Frenkel–Kontorova chain in the potential 0.1(1 − cos 2x) + 0.2(1 − cos 3x)

An infinite classical chain has atoms at real positions xᵢ, measured as phases of the substrate (radians in H), and H = Σ [W(xᵢ₊₁ − xᵢ) + V(xᵢ)], with W(d) = (d − a)²/2 and V(x) = 0.1(1 − cos 2x) + 0.2(1 − cos 3x). Bound the least energy per site, E₀, over all configurations and mean spacings, for a = 50°, 70°, 80°, 120°, 150° and 170°.

Bounds are rounded outwards (lower ones down, upper ones up). Gaps come from the printed bounds.

Give the link from x to y the energy W(y − x) + (V(x) + V(y))/2 + u(y) − u(x). For any bounded u the last two terms telescope, so the cheapest link bounds E₀ from below. The symmetry (x, y) → (−y, −x) allows an odd u, so take u = Σ bₘ sin mx, with m = 1 to n. A linear program chooses the bₘ, and interval arithmetic on a refined grid, with a bound on the curvature between its points, proves each minimum. By periodicity only |y − x − a| ≤ π matters.

For a = 50°, the trial state, from a search of periodic ones, takes x = 0°, 29.8°, 103.8°, 146.8°, 213.2°, 256.2°, 330.2° and repeats 360° further on, a mean step of 51.4°. It gives E₀ ≤ 0.25946, while states with mean steps of 60° and 72° lie 4.0% and 28% higher (such comparisons use unrounded energies, and omit rivals with periods over 7 sites, which can lie closer or slightly lower). With u = 0 a cheapest link runs from about −17° to 17°, and changes sin x by 0.58, which a chain cannot do on average. Percentages are relative to the upper bound.

n | bₘ | lower bound | gap
0 | – | 0.130 | 50%
1 | 0.08 | 0.1742 | 33%
2 | 0.01, 0.07 | 0.2049 | 21%
3 | 0.054, 0.051, 0.027 | 0.2443 | 5.8%
5 | not listed | 0.25008 | 3.6%
8 | not listed | 0.25805 | 0.54%

For a = 70°, the trial state takes x = 21.5°, 108°, 167.7°, 243.2°, 333.8° and repeats 360° further on, a mean step of 72°. It gives E₀ ≤ 0.25862, while states with mean steps of 60° and 90° lie 4.4% and 17% higher. With u = 0 a cheapest link runs from about 140° to 220°, and changes sin x by −1.3.

n | bₘ | lower bound | gap
0 | – | 0.1977 | 24%
1 | −0.01 | 0.2095 | 19%
2 | −0.0002, 0.0062 | 0.2102 | 19%
3 | 0.0286, 0.0217, −0.0268 | 0.24936 | 3.6%
5 | not listed | 0.25045 | 3.2%
8 | not listed | 0.25720 | 0.55%

For a = 80°, the trial state takes x = −28.2°, 28.2°, 128.3°, 231.7° and repeats 360° further on, a mean step of 90°. It gives E₀ ≤ 0.25663, while states with mean steps of 72° and 102.9° lie 4.3% and 13% higher. With u = 0 a cheapest link runs from about 14° to 107°, and changes sin x by 0.71. A step is skipped if the linear program's unrounded optimum gains under 0.1% on the step before.

n | bₘ | lower bound | gap
0 | – | 0.1708 | 33%
1 | 0.0007 | 0.1713 | 33%
2 | – | gains under 0.1% | –
3 | 0.026, 0.012, −0.058 | 0.2393 | 6.8%
5 | not listed | 0.2410 | 6.1%
8 | not listed | 0.25565 | 0.38%

For a = 120°, the trial state takes x = 0°, 122.2°, 237.8° and repeats 360° further on, a mean step of 120°. It gives E₀ ≤ 0.09784, while states with mean steps of 102.9° and 144° lie 161% and 212% higher. With u = 0 a cheapest link runs from about 2° to 124°, and changes sin x by 0.79.

n | bₘ | lower bound | gap
0 | – | 0.0721 | 26%
1 | 0.0302 | 0.09576 | 2.1%
2 | 0.0046, −0.0232 | 0.09781 | 0.031%

For a = 150°, the trial state takes x = 17.1°, 185.7°, 346.4°, 479.5°, 601.9° and repeats 720° further on, a mean step of 144°. It gives E₀ ≤ 0.22325, while states with mean steps of 120° and 154.3° lie 5.2% and 5.7% higher. With u = 0 a cheapest link runs from about −136° to 7°, and changes sin x by 0.82.

n | bₘ | lower bound | gap
0 | – | 0.0969 | 57%
1 | 0.046 | 0.1319 | 41%
2 | 0.0096, −0.0457 | 0.1377 | 38%
3 | −0.018, −0.062, 0.088 | 0.2068 | 7.4%
5 | not listed | 0.21328 | 4.5%
8 | not listed | 0.22297 | 0.13%

For a = 170°, the trial state takes x = −11.6°, 156.4° and repeats 360° further on, a mean step of 180°. It gives E₀ ≤ 0.20801, while states with mean steps of 154.3° and 144° lie 30% and 54% higher. With u = 0 a cheapest link runs from about −147° to 11°, and changes sin x by 0.74.

n | bₘ | lower bound | gap
0 | – | 0.1557 | 25%
1 | 0.057 | 0.1918 | 7.8%
2 | 0.014, −0.076 | 0.20229 | 2.7%
3 | 0.0105, −0.0820, 0.0022 | 0.20570 | 1.1%
5 | not listed | 0.20796 | 0.024%

The lower bounds took 9 s.